Temple's bound for the bare nuclei of AlH₃ with one electron, AlH₃¹⁵⁺

Nucleus 1 (charge 13) is at (0,0,0); nuclei 2–4 (charge 1) are at height z = 0, 3 from the z axis, at azimuths 0°, 120° and 240°. They are held fixed. An electron in ℝ³, at distances r₁, …, r₄ from them, has H = −½Δ − 13/r₁ − 1/r₂ − 1/r₃ − 1/r₄ in atomic units. We enclose its ground energy E from a trial function's mean ⟨H⟩ and variance σ².

Bounds are rounded outwards (lower ones down, upper ones up), and gaps come from the printed numbers. Each basis's ⟨H⟩ and Eckart's numerator are rounded up, and ρ and Eckart's denominator down.

The point group D₃h makes the sites within {2–4} equivalent. The distances, which the sums use unrounded, are
site | to 1 | to 2 | to 3 | to 4 | others' charge/distance, summed | ⟨H⟩ in its 1s orbital
1 | 0 | 3 | 3 | 3 | 1.00 | −85.5
2 | 3 | 0 | 5.20 | 5.20 | 4.72 | −5.18

The ground state has no node, so the group leaves it unchanged, and all trial functions below are invariant too. If ρ is at most the next level of that symmetry, then ⟨(H−E)(H−ρ)⟩ ≥ 0, so E ≥ ⟨H⟩ − σ²/(ρ − ⟨H⟩) once ⟨H⟩ < ρ. Birman–Schwinger with N Sturmian shells on each of the 4 sites and a bounded tail certifies these floors under the first three such levels:
N | lowest | second | third | time
2 | −98.1 | −28.2 | −18.1 | 10 ms
4 | −92.5 | −25.3 | −12.2 | 10 ms
6 | −90.2 | −24.1 | −11.4 | 10 ms
8 | −88.9 | −23.4 | −11.1 | 20 ms
12 | −87.6 | −22.8 | −10.8 | 80 ms
20 | −86.37 | −22.43 | −10.55 | 2.2 s
So take ρ = −22.5.

As a first trial function u, add up
2e^(−15r₁²) + 10e^(−80r₁²) + 7e^(−500r₁²).
With T = −½Δ and V = T − H, normalized u has ⟨T⟩ = 87.5, ⟨V⟩ = 171.8, ‖Tu‖² = 26620, 2⟨Tu,Vu⟩ = 67965 and ⟨V²⟩ = 55427. So ⟨H⟩ is in [−84.3, −84.2] and σ² = ‖Hu‖² − ⟨H⟩² ≈ 26620 − 67965 + 55427 − 7103, from unrounded integrals, is at most 6980, which gives E ≥ −84.3 − 6980/61.7 ≥ −198.

Now give each site Gaussians with exponents 4×2.5ʲ, j = 0–31 for s, 1–10 for p, 1–6 for d and 2–4 for f, and keep their combinations of that symmetry; the interval integrals take 1.0 s. Temple uses the Ritz vector, and Lehmann's bound is Temple's maximized over the basis, which grows in j or in angular momentum, whichever gives the smaller σ². The split is the percentage of σ² within 0.01 of a site, from 0.01 to 0.1, and beyond 0.1 (uncertified).
basis | size | ⟨H⟩ | σ² ≤ | split | Temple | Lehmann | its gap/(−E)
s, j≤3 | 8 | −77.81 | 7165 | 42/52/6 | −207.4 | −89.4 | 14%
s, j≤6 | 14 | −85.27 | 5236 | 89/11/<1 | −168.7 | −89.2 | 4.6%
s, j≤10 | 22 | −85.49 | 1046 | 100/<1/<1 | −102.1 | −88.7 | 3.8%
s, j≤15 | 32 | −85.49 | 110 | 100/<1/<1 | −87.3 | −86.7 | 1.4%
s, j≤20 | 42 | −85.499 | 11.3 | 99/<1/1 | −85.68 | −85.67 | 0.20%
s, j≤25 | 52 | −85.4998 | 1.21 | 93/1/6 | −85.520 | −85.519 | 0.022%
s, j≤31 | 64 | −85.49985 | 0.156 | 48/9/43 | −85.5024 | −85.5023 | 0.0029%
sp, j≤31 | 74 | −85.49985 | 0.156 | 48/9/43 | −85.5024 | −85.5023 | 0.0029%
spd, j≤31 | 92 | −85.49985 | 0.156 | 48/9/43 | −85.5024 | −85.5023 | 0.0029%
spdf, j≤31 | 101 | −85.49985 | 0.156 | 48/9/43 | −85.5024 | −85.5023 | 0.0029%
In the last row Temple's bound is 0.156/63.0 ≈ 0.0025 under ⟨H⟩, and beats the Sturmian floor −86.37.

Raising the top exponent from 3.7×10⁶ to 3.6×10⁸ divides σ² by 9.7 and lifts Temple's bound by 1.6, while the unrounded ⟨H⟩ moves by 1×10⁻⁶. In the row s, j≤3, Lehmann's vector cuts Temple's error, measured from −85.49985, 31-fold although only 14% of it is the wanted state; 86% is the last row's second Ritz state, at −22.0.

Leaving out some of the 101 functions moves the two unrounded bounds as follows:
left out | ⟨H⟩ rises by | Lehmann falls by
j>10 | 0.0010 | 3.1
exponents up to 10 | 0.14 | 0.031
p | <10⁻⁸ | <10⁻⁸
d | <10⁻⁸ | <10⁻⁸
f | <10⁻⁸ | <10⁻⁸
those on {1} | 83 | no bound is left
those on {2–4} | <10⁻⁸ | <10⁻⁸

With ρ = −28.2 from N = 2, Temple's last gap would be 0.0027 in place of 0.0025. Lehmann's method with two levels under ρ = −10.6 gives E ≥ −85.5019. Its floor for the second level of this symmetry, with the second Ritz value, puts that level in [−22.15, −22.02], which is [63.34, 63.49] above E. By Eckart's inequality, at most (⟨H⟩ − E)/(ρ − E) ≤ 0.0021/63.0 ≤ 3.4×10⁻⁵ of the last Ritz vector's squared norm lies outside the true state. Altogether −85.5019 ≤ E ≤ −85.49985.